From density inequalities to an energy bound: Ag³⁷⁺

Ag³⁷⁺ (neon-like silver) has 10 electrons and a fixed nucleus, with H = Σᵢ(−½∇ᵢ² − 47/rᵢ) + W (continuum, nonrelativistic, atomic units), where W sums 1/rᵢⱼ over 45 pairs. A state with density ρ has kinetic energy T ≥ K∫ρ^(5/3) with K = 2.235 (Lieb–Thirring, with Frank, Hundertmark, Jex and Nam's constant), and ⟨W⟩ ≥ D(ρ) − C∫ρ^(4/3) with C = 1.68 (Lieb–Oxford), where D is the Hartree energy. Use them to bound Ag³⁷⁺'s lowest energy E.

Bounds are rounded outwards (lower ones down, upper ones up). Gaps and percentages come from the printed numbers.

The Hartree–Fock determinant 1s² 2s² 2p⁶ ¹S gives E ≤ −4021. It has T = 4021 against K∫ρ^(5/3) = 2941, and a repulsion 77 below its Hartree energy against the allowance C∫ρ^(4/3) = 161 (ρ spherically averaged). So Lieb–Thirring gives away 1080, or 27% of T, and Lieb–Oxford 84.

Without W, Lieb–Thirring gives E ≥ −1.471 × 47² × 10^(1/3) ≥ −7001, where the exact shells give −47²(2/2 + 8/8) ≥ −4418. To keep W, use D(ρ) ≥ ∫Vρ − D(σ), which drops D(ρ − σ) ≥ 0. Here σ is a sum of Gaussians of charges q and radii a, with the potential V = Σq erf(r/a)/r. Then E ≥ 10μ − D(σ) + ∫min[Kρ^(5/3) − Cρ^(4/3) − (47/r − V + μ)ρ], minimized over ρ at each point. With (q, a) = (0.09, 0.0024), (0.57, 0.011), (2.26, 0.034), (7.08, 0.091) and μ = −170, E ≥ −6609. That is still 2191 below the bare shells.

Instead, apply Lieb–Thirring only to a share ε of T, just to tame the concave term, and keep the rest exact. As f(ρ) = εKρ^(5/3) − Cρ^(4/3) ≥ −C²ρ/(4εK), that costs about εT + 10C²/(4εK) = 4021ε + 3.16/ε, which suggests ε ≈ 0.028. The full bound is best at ε = 0.028, which leaves 10 electrons in h = −0.486∇² − 47/r + V − C²/(0.112K), a shift of about 11.3. Then (q, a) = (1.4, 0.02), (4.7, 0.082), (3.92, 0.13) gives D(σ) ≤ 464.03 (the unrounded sum of self-energies near 39.1, 107, 47.2 and cross terms near 88.0, 47.1, 135) and, per electron, the lower bounds 1s² −1005.54, 2s² −218.45, 2p⁶ −209.90, so E ≥ −3707.38 − 464.03 ≥ −4172.

A better line under f is a tangent to its convex envelope g, taken at the local value of σ: f(ρ) ≥ g(σ) + g′(σ)(ρ − σ). For ε = 0.035, g = f above ρ = (C/(2εK))³ = 1238, where the determinant has about 2.5 electrons. Now h = −0.4825∇² − 47/r + V + g′(σ), with (q, a) = (0.19, 0.01), (1.3, 0.023), (3.77, 0.081), (4.74, 0.12). The tables give its terms at a few radii (adding V's parts as rounded), and then its filled levels beside the unscreened ones.

r | σ | V | g′(σ)
0.02 | 11300 | 9 + 51 + 51 + 44 = 155 | 15.4
0.05 | 1450 | 4 + 26 + 47 + 42 = 119 | −8.65
0.1 | 523 | 1.9 + 13.0 + 34.7 + 36.1 = 85.7 | −9.02
0.2 | 33.5 | 0.9 + 6.5 + 18.8 + 23.3 = 49.5 | −9.02

subshell | electrons | −47²/(1.93n²) | determinant's orbital energy | level ≥
1s | 2 | −1145 | −997 | −990.74
2s | 2 | −286 | −212 | −215.97
2p | 6 | −286 | −204 | −208.70

With D(σ) ≤ 466.77 (the unrounded sum of self-energies near 1.44, 29.3, 70.0, 74.7 and cross terms near 11.1, 9.90, 8.44, 65.7, 56.9, 139) and ∫[σg′(σ) − g(σ)] ≤ 25.01, E ≥ −3665.62 − 466.77 − 25.01 ≥ −4158. Other shares, with σ refitted, give:

ε | constant shift: E ≥ | tangent: E ≥ | gain
0.009 | −4332 | −4332 | none
0.02 | −4184 | −4181 | 3
0.07 | −4288 | −4187 | 101
0.1 | −4415 | −4221 | 194

Evaluating each step in the determinant splits the gap (uncertified):

step | constant, ε = 0.028 | tangent, ε = 0.035
Lieb–Oxford | 84.0 | 84.0
Lieb–Thirring on εT | 30.2 | 37.8
replacing f by a line | 34.3 | 13.0
D(ρ − σ) | 0.2 | 0.1
the rest (orbital relaxation, mesh and rounding) | 2.3 | 2.1

The pointwise, constant and tangent bounds miss the determinant by 64%, 3.8% and 3.4% of its energy. In the last, Lieb–Oxford causes 61% of the gap. The bound −4158 closes 65% of the bare shells' gap. Onsager's smearing, which needs no share of T, gives the best bound, E ≥ −4086. The pointwise, constant and tangent bounds took 0.4, 0.5 and 3 seconds, but the constant one started from the σ of Onsager's bound, which took 2.